Two-dimensional H⁻ in a cavity of radius 5, odd under reflection: a lower bound from the local energy, built term by term

Electrons 1 and 2 move in the xy plane around a fixed nucleus of charge 1. Their distances from it are a and b, and from each other u, and ∇ acts on the coordinates of both. A hard wall confines them to a ≤ 5 and b ≤ 5. E is the lowest level with orbital angular momentum 0 whose spatial wave function is odd under y → −y. In atomic units
  H = −∇²/2 + V, with V = −1/a − 1/b + 1/u.
A large variational calculation gives E ≈ −0.011446 (computed). The task is to prove a lower bound without a basis set.

The configurations are |a − b| ≤ u ≤ a + b, with a ≤ 5 and b ≤ 5. The cosines of the triangle's angles at 1, 2 and the nucleus are c₁ = (a² + u² − b²)/(2au), c₂ = (b² + u² − a²)/(2bu) and c = (a² + b² − u²)/(2ab). The Cartesian coordinates x₁, y₁, x₂, y₂ are measured from the nucleus. The lowest state is unique and has no nodes beyond those that its symmetry forces, so it is χ times a function of a, b and u that is symmetric in a and b, where χ = x₁y₂ − y₁x₂. As ∇²χ = 0, ∇²(χf) = χΔf, where Δf = ∇²f + 2∇χ·∇f/χ. Then
  |∇a|² = 1, |∇b|² = 1, |∇u|² = 2, ∇a·∇b = 0, ∇a·∇u = c₁, ∇b·∇u = c₂, Δa = 3/a, Δb = 3/b, Δu = 6/u.

The local energy of φ = χ exp(−S) is
  W = Hφ/φ = V + ΔS/2 − |∇S|²/2.
For any state ψ of this form, integration by parts gives ⟨ψ|H − W|ψ⟩ = ∫|∇ψ − ψ∇φ/φ|²/2 ≥ 0, so E ≥ inf W (Barta's inequality). Here S must be finite inside the region. It may have cusps, but no kink across a surface, which would add a delta function to W. W is concave in the coefficients of S, so optimizing them is a convex problem with one constraint for each configuration, and only a few constraints are active. Adding a multiple of f to S changes W at the rate Δf/2 − ∇S·∇f. It can raise the best bound by at most its coefficient times the sum of these rates, weighted by the active constraints' Lagrange multipliers. Limits are for ε → 0⁺. Where W diverges, the constraint is that its leading coefficient is not negative, and the rates are those of that coefficient. The rates use the printed coefficients. Multipliers and optimized values are only computed. The multipliers add up to 1, apart from those where W diverges, and negligible ones are left out. “Proved” means that W ≥ the bound, with its denominators cleared, was verified rigorously for all configurations by Bernstein subdivision. Proved bounds are rounded down, and the gaps and their percentages come from the bounds and E as printed.

Start with S = α(a + b) + βu + γ(ln(25 − a²) + ln(25 − b²)), for which
  W = (3α − 2)/(2a) + (3α − 2)/(2b) + (3β + 1)/u − β² − 4γ/(25 − a²) − 2γa²/(25 − a²)² − 4γ/(25 − b²) − 2γb²/(25 − b²)² − (α − 2γa/(25 − a²))²/2 − (α − 2γb/(25 − b²))²/2 − βc₁(α − 2γa/(25 − a²)) − βc₂(α − 2γb/(25 − b²)).
With γ = −0.5, β = −0.13 and α = 0.67, E ≥ −0.15 is proved, which leaves a gap of 0.14 to the computed E.
At the optimum, the active constraints are:
  (1) a = 3.58, b = 3.58, u = 4.31 (74° apart as seen from the nucleus): multiplier 0.8
  (2) a = 3.7, b = 0.3, u = 3.4 (in line on the same side of the nucleus): multiplier 0.2
Constraint (1) lies on a = b, where
  W = −β²(4b² − u²)/(4b²) + (3α − 2)/b + (3β + 1)/u − 8γ/(25 − b²) − 4γb²/(25 − b²)² − (α + 0.5βu/b − 2γb/(25 − b²))².

Each new term comes from a scan of simple ones, with constants sized from the variational wave function. Every candidate in turn is added, with all the coefficients roughly optimized, and one is picked by how much of the gap it closes, with a penalty for a long Δf. The other candidates shown are sampled afterwards, favouring those that gain, but leaving out any that beat it or nearly tie. Pairs of the candidates shown are tried too, though some may be skipped. A pair is kept only if it looks clearly better than those tried that include the term picked and have no tiny coefficient. The search also tries dropping a term that it added earlier, or changing any constant in it. These tries are reported only when they are adopted.

Round 1. About 140 candidates are tried for a term δf, including these:
  f = ln(20 + a² + u²) + ln(20 + b² + u²), Δf = 24/(20 + a² + u²) − 4a²/(20 + a² + u²)² − 8u²/(20 + a² + u²)² − 8auc₁/(20 + a² + u²)² + 24/(20 + b² + u²) − 4b²/(20 + b² + u²)² − 8u²/(20 + b² + u²)² − 8buc₂/(20 + b² + u²)².
  f = b²/(a + u) + a²/(b + u), Δf = 8/(a + u) − 3b²/(a(a + u)²) − 6b²/(u(a + u)²) − 4bc₂/(a + u)² + 2b²(3 + 2c₁)/(a + u)³ + 8/(b + u) − 3a²/(b(b + u)²) − 6a²/(u(b + u)²) − 4ac₁/(b + u)² + 2a²(3 + 2c₂)/(b + u)³.
  f = ln(50 + a² + b²), Δf = 16/(50 + a² + b²) − 4a²/(50 + a² + b²)² − 4b²/(50 + a² + b²)².
  f = ln(20 + a²) + ln(20 + b²), Δf = 8/(20 + a²) − 4a²/(20 + a²)² + 8/(20 + b²) − 4b²/(20 + b²)².
  f = b/(5 + a + u) + a/(5 + b + u).
With all the coefficients optimized again:
  f | rates at (1), (2) | weighted sum | best δ | bound
  ln(20 + a² + u²) + ln(20 + b² + u²) | −0.19, 0.36 | −0.08 | −0.73 | −0.116
  b²/(a + u) + a²/(b + u) | −0.24, −5.4 | −1.3 | −0.066 | −0.092
  ln(50 + a² + b²) | −0.071, 0.010 | −0.055 | −2.2 | −0.060
  ln(20 + a²) + ln(20 + b²) | −0.19, 0.079 | −0.14 | −1.3 | −0.067
  b/(5 + a + u) + a/(5 + b + u) | −0.037, 0.047 | −0.020 | no gain (meaning under about 1% of what is left to gain)
Keep ln(50 + a² + b²), so that S = α(a + b) + βu + γ(ln(25 − a²) + ln(25 − b²)) + δ ln(50 + a² + b²).
With δ = −2.2, γ = −0.98, β = −0.12 and α = 0.698, E ≥ −0.06 is proved, which leaves a gap of 0.049.
At the optimum, the active constraints are:
  (1) a = 2.51, b = 2.47, u = 4.18 (114° apart as seen from the nucleus): multiplier 0.72
  (2) a = 3.44, b = 0.69, u = 2.75 (in line on the same side of the nucleus): multiplier 0.25
  (3) a = 4.57, b = 4.57, u = 3.1 (40° apart as seen from the nucleus): multiplier 0.03

Round 2. About 140 candidates are tried for a term ηf, including these:
  f = ln(10 + a² + u²) + ln(10 + b² + u²), Δf = 24/(10 + a² + u²) − 4a²/(10 + a² + u²)² − 8u²/(10 + a² + u²)² − 8auc₁/(10 + a² + u²)² + 24/(10 + b² + u²) − 4b²/(10 + b² + u²)² − 8u²/(10 + b² + u²)² − 8buc₂/(10 + b² + u²)².
  f = a⁴ + b⁴, Δf = 24a² + 24b².
  f = u³, Δf = 30u.
  f = abu, Δf = 6ab/u + 3au/b + 3bu/a + 2ac₂ + 2bc₁.
  f = b²/(2 + a + u) + a²/(2 + b + u).
  f = b²/(a + u) + a²/(b + u).
  f = (a − b)²/(2 + a + b), Δf = 6(a − b)/(a(2 + a + b)) − 6(a − b)/(b(2 + a + b)) + 4/(2 + a + b) − 3(a − b)²/(a(2 + a + b)²) − 3(a − b)²/(b(2 + a + b)²) + 4(a − b)²/(2 + a + b)³.
With all the coefficients optimized again:
  f | rates at (1), (2), (3) | weighted sum | best η | bound
  ln(10 + a² + u²) + ln(10 + b² + u²) | −0.23, 0.62, −1.2 | −0.047 | −0.20 | −0.054
  a⁴ + b⁴ | 65, 8.7, −1500 | 4.0 | no gain
  u³ | 6.5, 41, 1.5 | 15 | 0.00029 | −0.056
  abu | 0.34, 12, −74 | 1.0 | no gain
  b²/(2 + a + u) + a²/(2 + b + u) | 0.19, −1.1, −2.7 | −0.22 | −0.055 | −0.051
  b²/(a + u) + a²/(b + u) | 0.31, −2.7, −2.9 | −0.54 | −0.044 | −0.046
  (a − b)²/(2 + a + b) | 0.29, −1.4, 0.18 | −0.14 | −0.024 | −0.057
Keep b²/(a + u) + a²/(b + u), so that S = α(a + b) + βu + γ(ln(25 − a²) + ln(25 − b²)) + δ ln(50 + a² + b²) + η(b²/(a + u) + a²/(b + u)).
With η = −0.04, δ = −1.3, γ = −0.98, β = −0.14 and α = 0.635, E ≥ −0.047 is proved, which leaves a gap of 0.036.
At the optimum, the active constraints are:
  (1) a = 2.42, b = 2.42, u = 3.63 (97° apart as seen from the nucleus): multiplier 0.64
  (2) a = 2.79, b = 0.71, u = 2.89 (91° apart as seen from the nucleus): multiplier 0.25
  (3) a = 4.25, b = 4.25, u = 3.72 (52° apart as seen from the nucleus): multiplier 0.11

Round 3. About 120 candidates are tried for a term ζf, including these:
  f = ln(2 + (a − b)²), Δf = 6(a − b)/(a(2 + (a − b)²)) − 6(a − b)/(b(2 + (a − b)²)) + 4/(2 + (a − b)²) − 8(a − b)²/(2 + (a − b)²)².
  f = (a − b)²/(2 + a + b)³, Δf = 6(a − b)/(a(2 + a + b)³) − 6(a − b)/(b(2 + a + b)³) + 4/(2 + a + b)³ − 9(a − b)²/(a(2 + a + b)⁴) − 9(a − b)²/(b(2 + a + b)⁴) + 24(a − b)²/(2 + a + b)⁵.
  f = ln(20 + a + u) + ln(20 + b + u), Δf = 3/(a(20 + a + u)) + 6/(u(20 + a + u)) − (3 + 2c₁)/(20 + a + u)² + 3/(b(20 + b + u)) + 6/(u(20 + b + u)) − (3 + 2c₂)/(20 + b + u)².
  f = ab/(a + b + u), Δf = 3a/(b(a + b + u)) + 3b/(a(a + b + u)) − a(5 + 2c₂)/(a + b + u)² − 6ab/(u(a + b + u)²) − b(5 + 2c₁)/(a + b + u)² + 4ab(2 + c₁ + c₂)/(a + b + u)³.
  f = ln(10 + u), Δf = 6/(u(10 + u)) − 2/(10 + u)².
  f = (a − u)²/(20 + a + u) + (b − u)²/(20 + b + u).
With all the coefficients optimized again:
  f | rates at (1), (2), (3) | weighted sum | best ζ | bound
  ln(2 + (a − b)²) | 1, −1.2, 1 | 0.45 | 0.0022 | −0.045
  (a − b)²/(2 + a + b)³ | 0.0062, −0.036, 0.0017 | −0.0048 | −0.22 | −0.045
  ln(20 + a + u) + ln(20 + b + u) | −0.0137, 0.0792, −0.126 | −0.0028 | −2.6 | −0.040
  ab/(a + b + u) | −0.063, 0.47, −0.55 | 0.017 | 0.12 | −0.045
  ln(10 + u) | −0.0092, 0.021, −0.036 | −0.0046 | −2.9 | −0.033
  (a − u)²/(20 + a + u) + (b − u)²/(20 + b + u) | 0.11, −0.079, 0.092 | 0.061 | 0.059 | −0.044
Keep ln(10 + u), so that S = α(a + b) + βu + γ(ln(25 − a²) + ln(25 − b²)) + δ ln(50 + a² + b²) + η(b²/(a + u) + a²/(b + u)) + ζ ln(10 + u).
With ζ = −3, η = −0.047, δ = −1.4, γ = −0.989, β = 0.072 and α = 0.6446, E ≥ −0.034 is proved, which leaves a gap of 0.023.
At the optimum, the active constraints are:
  (1) a = 2.5, b = 2.5, u = 3.83 (100° apart as seen from the nucleus): multiplier 0.43
  (2) a = 2.57, b = 0.91, u = 2.49 (75° apart as seen from the nucleus): multiplier 0.41
  (3) a = 3.97, b = 3.97, u = 7.94 (in line on opposite sides of the nucleus): multiplier 0.08
  (4) a = 4.25, b = 4.25, u = 4.58 (65° apart as seen from the nucleus): multiplier 0.08
Constraint (3) lies on a = b, u = 2b, where
  W = (162α + 81β + 104η − 81)/(54b) + 3ζ/(2b(10 + 2b)) − ζ/(10 + 2b)² − 8γ/(25 − b²) − 4γb²/(25 − b²)² + 8δ/(50 + 2b²) − 4δb²/(50 + 2b²)² − (α + β + η/3 + ζ/(10 + 2b) − 2γb/(25 − b²) + 2δb/(50 + 2b²))².

Round 4. About 110 candidates are tried for a term κf, including these:
  f = b²/(5 + a + u) + a²/(5 + b + u).
  f = (a² − b²)², Δf = 8a² + 8b².
  f = a²/(10 + a) + b²/(10 + b), Δf = 8/(10 + a) − 7a/(10 + a)² + 2a²/(10 + a)³ + 8/(10 + b) − 7b/(10 + b)² + 2b²/(10 + b)³.
  f = b(a − u)/(2 + a + u) + a(b − u)/(2 + b + u).
With all the coefficients optimized again:
  f | rates at (1), (2), (3), (4) | weighted sum | best κ | bound
  b²/(5 + a + u) + a²/(5 + b + u) | 0.12, 0.19, −0.39, −0.99 | 0.019 | 0.066 | −0.0325
  (a² − b²)² | 50, 8.5, 130, 140 | 47 | 0.00021 | −0.0255
  a²/(10 + a) + b²/(10 + b) | 0.0543, 0.279, −0.775, −1.22 | −0.022 | −0.36 | −0.0300
  b(a − u)/(2 + a + u) + a(b − u)/(2 + b + u) | −0.094, 0.16, 0.60, −0.27 | 0.052 | 0.012 | −0.0327
Keep (a² − b²)², so that S = α(a + b) + βu + γ(ln(25 − a²) + ln(25 − b²)) + δ ln(50 + a² + b²) + η(b²/(a + u) + a²/(b + u)) + ζ ln(10 + u) + κ(a² − b²)².
With κ = 0.0002, ζ = −3, η = −0.05, δ = −1.3, γ = −0.98, β = 0.07 and α = 0.65, E ≥ −0.0262 is proved, which leaves a gap of 0.015.
At the optimum, the active constraints are:
  (1) a = 2.93, b = 1.31, u = 3.01 (81° apart as seen from the nucleus): multiplier 0.86
  (2) a = 4.36, b = 3.13, u = 7.49 (in line on opposite sides of the nucleus): multiplier 0.12
  (3) a = 4.25, b = 4.25, u = 4.71 (67° apart as seen from the nucleus): multiplier 0.02
  (4) a = ε, b = ε, u = 2ε (both at the nucleus, in line on opposite sides of the nucleus): εW → 3α + 3β/2 + 3ζ/20 + 52η/27 − 3/2, multiplier 0.0057

Round 5. About 100 candidates are tried for a term νf, including these:
  f = ln(50 + a² + u²) + ln(50 + b² + u²), Δf = 24/(50 + a² + u²) − 4a²/(50 + a² + u²)² − 8u²/(50 + a² + u²)² − 8auc₁/(50 + a² + u²)² + 24/(50 + b² + u²) − 4b²/(50 + b² + u²)² − 8u²/(50 + b² + u²)² − 8buc₂/(50 + b² + u²)².
  f = a²/(3 + a + b + u) + b²/(3 + a + b + u).
  f = u²/(a + b), Δf = 16/(a + b) − 3u²/(a(a + b)²) − 3u²/(b(a + b)²) − 4u(c₁ + c₂)/(a + b)² + 4u²/(a + b)³.
  f = (a − u)/(2 + a + u) + (b − u)/(2 + b + u).
  f = ln(20 + a² + u²) + ln(20 + b² + u²).
  f = (a − b)²/(3 + u)², Δf = 6(a − b)/(a(3 + u)²) − 6(a − b)/(b(3 + u)²) + 4/(3 + u)² − 12(a − b)²/(u(3 + u)³) + 8(a − b)(c₂ − c₁)/(3 + u)³ + 12(a − b)²/(3 + u)⁴.
With all the coefficients optimized again:
  f | rates at (1), (2), (3), (4) | weighted sum | best ν | bound
  ln(50 + a² + u²) + ln(50 + b² + u²) | 0.13, −0.68, −0.43, 0 | 0.022 | 0.21 | −0.0232
  a²/(3 + a + b + u) + b²/(3 + a + b + u) | 0.072, −0.42, −0.77, 0 | −0.0039 | no gain
  u²/(a + b) | 0.63, −2.7, −0.17, 0 | 0.21 | 0.019 | −0.0225
  (a − u)/(2 + a + u) + (b − u)/(2 + b + u) | 0.010, 0.069, −0.052, 0 | 0.016 | 0.16 | −0.0233
  ln(20 + a² + u²) + ln(20 + b² + u²) | 0.20, −0.93, −0.67, 0 | 0.047 | 0.064 | −0.0239
  (a − b)²/(3 + u)² | −0.020, −0.00094, 0.034, 0 | −0.017 | −0.14 | −0.0235
Keep u²/(a + b), so that S = α(a + b) + βu + γ(ln(25 − a²) + ln(25 − b²)) + δ ln(50 + a² + b²) + η(b²/(a + u) + a²/(b + u)) + ζ ln(10 + u) + κ(a² − b²)² + νu²/(a + b).
With ν = 0.02, κ = 0.00024, ζ = −3, η = −0.05, δ = −1.3, γ = −0.97, β = 0.035 and α = 0.665, E ≥ −0.0233 is proved, which leaves a gap of 0.012.

In all, S = 0.665(a + b) + 0.035u − 0.97(ln(25 − a²) + ln(25 − b²)) − 1.3 ln(50 + a² + b²) − 0.05(b²/(a + u) + a²/(b + u)) − 3 ln(10 + u) + 0.00024(a² − b²)² + 0.02u²/(a + b)
gives E ≥ −0.0233. The gap is 8.6% of the first one. Optimized, all the terms give −0.0225, and leaving out one that was added earlier would give:
  without ln(50 + a² + b²): −0.065
  without b²/(a + u) + a²/(b + u): −0.053
  without ln(10 + u): −0.036
  without (a² − b²)²: −0.0314